Bose–Hubbard model on the square lattice at fixed chemical potential: moment bootstrap

Each site of the infinite square lattice holds any number of bosons, n = b†b. A site has 4 neighbours.
H = −Σ_⟨ij⟩ (b_i†b_j + h.c.) + 15 Σ n_i(n_i − 1) − 12 Σ n_i.
Bound e, the lowest energy per site over all particle numbers.

Bounds and proved ranges are rounded outwards (lower ends down, upper ends up). Gaps come from the rounded bounds.

For a first lower bound, dropping (b_i − b_j)†(b_i − b_j) ≥ 0 from every bond leaves 15n(n − 1) − 16n on each site. For n = 0, 1, 2, … this convex function starts 0, −16, −2, 42, so e ≥ −16.

Trial states give the upper bounds −12 from mean-field theory, which has n = 1; −12.1347 from a product of clusters of 4 sites. A pair gas starts from n = 1 everywhere, with energy −12. Exciting a bond to the normalized first-order correction to its two sites costs Δ = 30, with matrix element τ = 2. Let ψ be the square root of a distribution that excites disjoint bonds with weight y² each, y = 0.065. As ψ ≥ 0 and no off-diagonal element of H is positive, other hops can be dropped, and a bond that is excited with probability w adds at most w(Δ − 2τ/y). The monomer–dimer recursion gives w ≥ 0.004104. With 2 bonds per site that adds at most −0.2588, so e ≤ −12.2588.

The bootstrap works with the moments of a large periodic lattice's ground state, which stays a ground state when averaged over the space group, complex conjugation and the global phase. Let 1 be a neighbour of site 0, and average over the choices. Then
e = −12⟨n⟩ + 15⟨b†²b²⟩ − 4⟨b₀†b₁⟩.
Minimizing this under constraints that the ground state obeys gives a lower bound. For any operators O, the matrix ⟨O†O′⟩ is positive (positivity), and ⟨[H, O]⟩ = 0 (stationarity). As no O can lower the energy, the matrix G(O, O′) = ½⟨O†[H, O′] + O′†[H, O]⟩ is positive too (stability). For example,
G(b, b) = 12⟨n⟩ − 30⟨b†²b²⟩ + 4⟨b₀†b₁⟩
G(b†, b†) = −12 + 48⟨n⟩ + 30⟨b†²b²⟩ − 4⟨b₀†b₁⟩
G(n, n) = 4⟨b₀†b₁⟩
G(b², b²) = −6⟨b†²b²⟩ − 60⟨b†³b³⟩ + 8⟨b₀†²b₀b₁⟩
G(b†b², b†b²) = −18⟨b†²b²⟩ − 78⟨b†³b³⟩ − 30⟨b†⁴b⁴⟩ + 8⟨b₀†²b₀b₁⟩ + 4⟨b₀†³b₀²b₁⟩
G(b†², b†²) = 12 + 384⟨n⟩ + 366⟨b†²b²⟩ + 60⟨b†³b³⟩ − 16⟨b₀†b₁⟩ − 8⟨b₀†²b₀b₁⟩
G(b, b†b²) = −18⟨b†²b²⟩ − 30⟨b†³b³⟩ + 4⟨b₀†²b₀b₁⟩

The first rung is positivity for the operators 1, b₀², b₀³, and b, b† and n on site 0 and its 4 neighbours. Later rungs add stationarity and stability, which grow with the moments in use, and these groups of operators with their adjoints (not counting any that the first rung has):
hops (8 operators): b_i†b_j, n_j on bonds at site 0
far (40 operators): b within three steps
two-step (28 operators): b_i†b_k for two-step paths that contain site 0
cubics (42 operators): b_i, n_i b_i, n_i b_j, b_i†b_j² on the hops' bonds
pairs (17 operators): b_i², b_i b_j there
quartics (25 operators): b_i†²b_i², b_i†²b_i b_j, n_i n_j there
integers: ⟨O†(n₀ − m)(n₀ − m − 1)O′⟩ is positive, for m = 0…3 and O of degree 2 or less
Each dual certificate is checked in interval arithmetic. Its residual is controlled by a priori bounds ⟨b†ᵏbᵏ⟩ ≤ 1.6, 0.82, 0.19, 0.078, … for k = 1, 2, …, which follow from G(bᵏ, bᵏ) ≥ 0.

Each row keeps the earlier constraints. Where there was a choice, the first column shows the gap that each candidate would leave, and the best was taken. Gaps to −12.2588 are relative to the size of the best trial state's retained hopping energy, which is 0.505.
gap if added | added | moments | largest matrix | e ≥ | gap | seconds (other candidates excluded)
– | first rung | 9 | 6 | −16.0167 | 744% | 0.03
– | stationarity and stability | 14 | 6 | −16.0167 | 744% | 0.03
hops 98%, far 744%, two-step 419%, cubics 75%, pairs 744%, quartics 633%, integers 740% | cubics | 56 | 26 | −12.6385 | 75% | 0.06
hops 37%, far 62%, two-step 55%, pairs 70%, quartics 38%, integers 31% | integers | 80 | 26 | −12.4140 | 31% | 0.1
hops 29%, far 10%, two-step 30%, pairs 30%, quartics 31% | far | 146 | 46 | −12.3106 | 10% | 0.3
hops 10%, two-step 10%, pairs 10%, quartics 10% | hops | 166 | 46 | −12.3093 | 10% | 0.6
two-step 8.6%, pairs 10%*, quartics 7.9% | quartics | 541 | 46 | −12.2988 | 7.9% | 2
two-step 5.8%, pairs 7.9% | two-step | 592 | 67 | −12.2883 | 5.8% | 2
– | pairs | 592 | 67 | −12.2882 | 5.8% | 2
The last rung has 66 stationarity equations. Its gap is 58% without stability, 14% without cubics, 12% without far, 8.7% without hops, 8.6%* without quartics, 7.9% without two-step, 5.9% without stationarity, 5.9% without integers and still 5.8% without pairs. An asterisk means that the solver stalled short of the optimum, and the entry is the best that was certified with those constraints or some of them.

Some optimal moments of the first and last rungs follow. They are uncertified, and quantities at an optimum use their unrounded values. Extremizing a moment on the last rung, with the energy held below the best trial state's, proves a range for it. A dash marks a first-rung moment that isn't in e.
moment | first rung | last rung | proved range
⟨n⟩ | 1.033 | 1.000 | 0.990 to 1.003
⟨b†²b²⟩ | 0.034 | 0.023 | 0.016 to 0.029
⟨b₀†b₁⟩ | 1.033 | 0.159 | 0.125 to 0.190
⟨n₀n₁⟩ | – | 0.994 | 0.975 to 1.001
⟨b†³b³⟩ | – | 0.00015 | 0.0000001 to 0.00046
At the last optimum, G(b, b†b²)² ≤ G(b, b) G(b†b², b†b²) reads 0.0891² ≤ 11.9 × 0.236. The bounds leave open whether the density is exactly 1. Maximizing e under the same constraints, with no trial state, gives e ≤ −12.0650. In all, −12.2882 ≤ e ≤ −12.2588. Fitted to the last rung's moments, the operator A ≈ b₀ + 28.9n₀b₀ − 1.9 Σ_j b_j − 0.066n₀ Σ_j b_j − 1.26 Σ_j n_j b_j has ⟨A†A⟩ = 0.020 before rounding, against 1.0 for its first term alone, so its square is a nearly tight constraint.

With stationarity, stability, cubics, integers and far added, at other chemical potentials:
coefficient of Σ n | e ≥ | trial state's e | ⟨n⟩
3 | −0.173 | −0.085 | 0.08 to 0.33
−9/2 | −4.87 | −4.75 | 0.80 to 1.01
−39/2 | −19.848 | −19.758 | 0.996 to 1.079
−27 | −29.33 | −28.29 | 1.14 to 1.70